Si–H stretches of 1,1,1-trichlorodisilane with 2 quanta

In 1,1,1-trichlorodisilane (SMILES [SiH3][Si](Cl)(Cl)Cl), take 3 Si–H bonds that share their Si atom, and no other motion. With Δrᵢ a bond's extension and Morse parameters a = 1.46 Å⁻¹, let xᵢ = aᵢΔrᵢ ∈ ℝ, pᵢ = −i∂/∂xᵢ and yᵢ = 1 − exp(−xᵢ). Masses, angles and B3LYP/def2-SVP force constants, rounded, give in cm⁻¹

H = 36.9(p₁² + p₂² + p₃²) − 0.89(p₁p₂ + p₁p₃ + p₂p₃) + 34100(y₁² + y₂² + y₃²) + 480(y₁y₂ + y₁y₃ + y₂y₃).

With eigenvalues E₀ ≤ E₁ ≤ … counted by multiplicity, enclose the cluster E₄ to E₉, in which the bonds share 2 quanta. All claims are about this model, not about experiment.

Bounds, including derived ones and the highest Ritz value, are rounded outwards (lower ones down, upper ones up), and the fraction paid for each cross term is rounded up. Percentages come from the printed numbers.

Uncoupled, the Morse levels are 2243.471(v + ½) − 36.9(v + ½)². In products of those states the cluster's diagonal energies are 7604.5 for |200⟩, |020⟩, |002⟩; 7678.8 for |110⟩, |101⟩, |011⟩. Moving one quantum gives elements such as ⟨200|H|110⟩ = −7.4 and ⟨110|H|101⟩ = −5.4; for harmonic bonds 1 and 2 with a single quantum it would be −0.445·30.40 + 240/30.40 = −5.6, where 30.40 is √(34100/36.9). The eigenvalues of this block are the usual local-mode estimate, and are not bounds.

To count levels, pay for each cross term out of its two squares (2|ab| ≤ a² + b²). That leaves 0.974 of the pᵢ² terms and 0.984 of the yᵢ² terms, so H is at least a sum of Morse oscillators with levels 2196.329(v + ½) − 35.9406(v + ½)². It gives E₄ ≥ 7444.5, which is 156 too low. But it has just 10 states with at most 2 quanta, and the lowest of the others, |003⟩, proves E₁₀ ≥ 9425.2.

That is 1740 above the highest Ritz value in those 10 products, 7684.86, so Temple's inequality, with that Ritz vector's variance, gives E₉ ≥ 7683.40. For the other levels it would divide by spacings inside the cluster. Lehmann's method needs only the outer gap: if (H − λ)(H − 9425.2) is negative on a j-dimensional space, then E_(10−j) > λ. The table gives the distance between Lehmann's and Ritz's bounds before rounding (but with their floating-point margins), for three levels and for the widest in the cluster, which is also given relative to the cluster's spread of 84.2.

quanta in the basis | functions | E₀ | E₄ | E₉ | widest | widest/spread | time
≤ 2 | 10 | 0.015 | 2.0 | 1.5 | 2.6 | 3.1% | 50 ms
≤ 4 | 35 | 6.9×10⁻⁵ | 0.22 | 0.14 | 0.22 | 0.26% | 60 ms
≤ 6 | 84 | 7.3×10⁻⁷ | 0.0017 | 0.0013 | 0.0017 | 0.0020% | 100 ms
≤ 8 | 165 | 1.2×10⁻⁷ | 2.5×10⁻⁵ | 1.8×10⁻⁵ | 2.5×10⁻⁵ | 3.0×10⁻⁵% | 500 ms

The best enclosures are 3337.61398 ≤ E₀ ≤ 3337.61399 and the following. The last column is the Ritz state's weight on products with all quanta in one bond, uncertified.

level | enclosure | block's eigenvalue | which is | weight
E₄ | [7600.06525, 7600.06528] | 7600.909 | too high | 0.95
E₅, E₆ | [7603.26362, 7603.26365] | 7603.997 | too high | 0.99
E₇ | [7670.56195, 7670.56198] | 7671.349 | too high | 0.05
E₈, E₉ | [7684.26580, 7684.26583] | 7684.853 | too high | 0.01

The same calculation encloses the lower clusters. The lowest 3 levels of a cluster span [16.369, 16.370] with 1 quantum and [3.1983, 3.1984] with 2. So for these Si–H bonds the span provably shrinks from 1 to 2 quanta.

Gaps and ratios use the printed bounds unless stated. Intermediate decimals and uncertified values are each rounded from full precision.